Two protons and three neutrons in the 0p3/2 shell with an attraction in J = 1 pairs alone: bounds on the lowest T = 1/2 level

Two protons and three neutrons occupy one j = 3/2 orbit, a finite basis of 8 states. In MeV,
H = −n₁,
where n_J counts the pairs of angular momentum J = 0, …, 3 (isospin 1 for even J, 0 for odd). The lowest level thus has as many J = 1 pairs as its quantum numbers permit. Bound E, the lowest of the four levels with isospin T = 1/2 and any total spin I.

After allowing for any numerical error, bounds are rounded outwards (lower ones down, upper ones up). The percentage comes from the printed numbers.

⟨H⟩ depends only on the mean n_J ≥ 0, so minimizing it under any conditions that every state obeys bounds E from below. There are 5·4/2 = 10 pairs, so E ≥ 10·(−1) = −10. Written as a sum over pairs, T² fixes Y = n₀ + n₂ at T(T + 1)/2 + 3·5·3/8 = 6. These sum rules give −4.000, at n₀ = 6 and n₁ = 4.

The square of the rank-k multipole operator (k = 1, …, 3) can't be negative. Recoupled into pairs, it is G_k = 5 + 2 Σ R_k(J) n_J ≥ 0, with R_k(J) = −4(−1)^J{3/2 3/2 J; 3/2 3/2 k} (a 6j symbol). The isovector one (k ≥ 1) is G′_k = 15 + 2 (Σ_(J even) − 3 Σ_(J odd)) R_k(J) n_J ≥ 0. The three holes form pairs too. In a channel of w = 2J + 1 (singlet) or 3(2J + 1) (triplet) states, reordering the operators counts h_J = n_J + w(1 − 2·5/8) ≥ 0 of them, so n₀ ≥ 3/4, n₁ ≥ 3/4, n₂ ≥ 15/4 and n₃ ≥ 7/4. The SO(5) quasi-spin Casimir gives n₀ = [(5 − v)(9 − v)/4 + t(t + 1) − 3/4]/4 at seniority v and reduced isospin t. State counting allows (v, t) = (1, 1/2) and (3, 1/2), with n₀ = 2 and 3/4, so n₀ ≤ 2.

Of these 11 inequalities the minimum violates six. Each step imposes the violated one that raises the bound most. Only the closest runners-up are named.
1. Imposing n₃ ≥ 7/4 gives E ≥ −2.2500, at n₀ = 6, n₁ = 9/4 and n₃ = 7/4. In its place, G₁ (which was −13) would give −2.775, G′₃ (which was −11) would give −3.475 and n₂ ≥ 15/4 would give no gain.
2. Imposing n₂ ≥ 15/4 gains nothing, but moves the minimum to n₀ = 9/4, n₁ = 9/4, n₂ = 15/4 and n₃ = 7/4.
3. G₁ = 5 − (30 n₀ + 22 n₁ + 6 n₂ − 18 n₃)/15 is −2.2 there. Imposing G₁ ≥ 0 gains nothing, but moves the minimum to n₀ = 7/8, n₁ = 9/4, n₂ = 41/8 and n₃ = 7/4.
Now all 11 hold, and n₂ ≥ 15/4 is no longer tight. The linear program's multipliers give a certificate, in which no term after the first is negative in this sector. Using Σ n_J = 10,
H = −2.25 + h₃ + (Y − 6) ≥ −2.25.
Leaving out one group at a time, the linear program falls to −2.663 without the hole pairs, and can spare seniority, the G′_k, the even-rank G_k or the odd-rank G_k.

Trial states in this sector bound E from above. The one of seniority 1, with n_J ≈ 2.00, 1.20, 4.00, 2.80, gives E ≤ −1.199. The best T = 1/2 vector in 5 determinants (3 ms), with n_J ≈ 0.75, 2.25, 5.25, 1.75, gives E ≤ −2.2499. Before rounding, the best vector is within 10⁻⁶ MeV of the linear program (<1 ms), so −2.2500 ≤ E ≤ −2.2499 MeV. The sum rules alone fell short by 167% of the 1.0499 MeV of binding below −1.2000, the mean energy of all T = 1/2 states.

With two protons, other numbers of neutrons and the least isospin that each allows, the lower bound and the upper one are:
neutrons | levels | linear program | E ≤
1 | 4 | −1.50 | −1.49
2 | 4 | −2.40 | −1.79
3 | 4 | −2.25 | −2.24
4 | 2 | −1.50 | −1.49
The second difference E(2) + E(4) − 2E(3) is therefore between 0.58 and 1.22 MeV. So E(3) lies below the mean of its neighbours.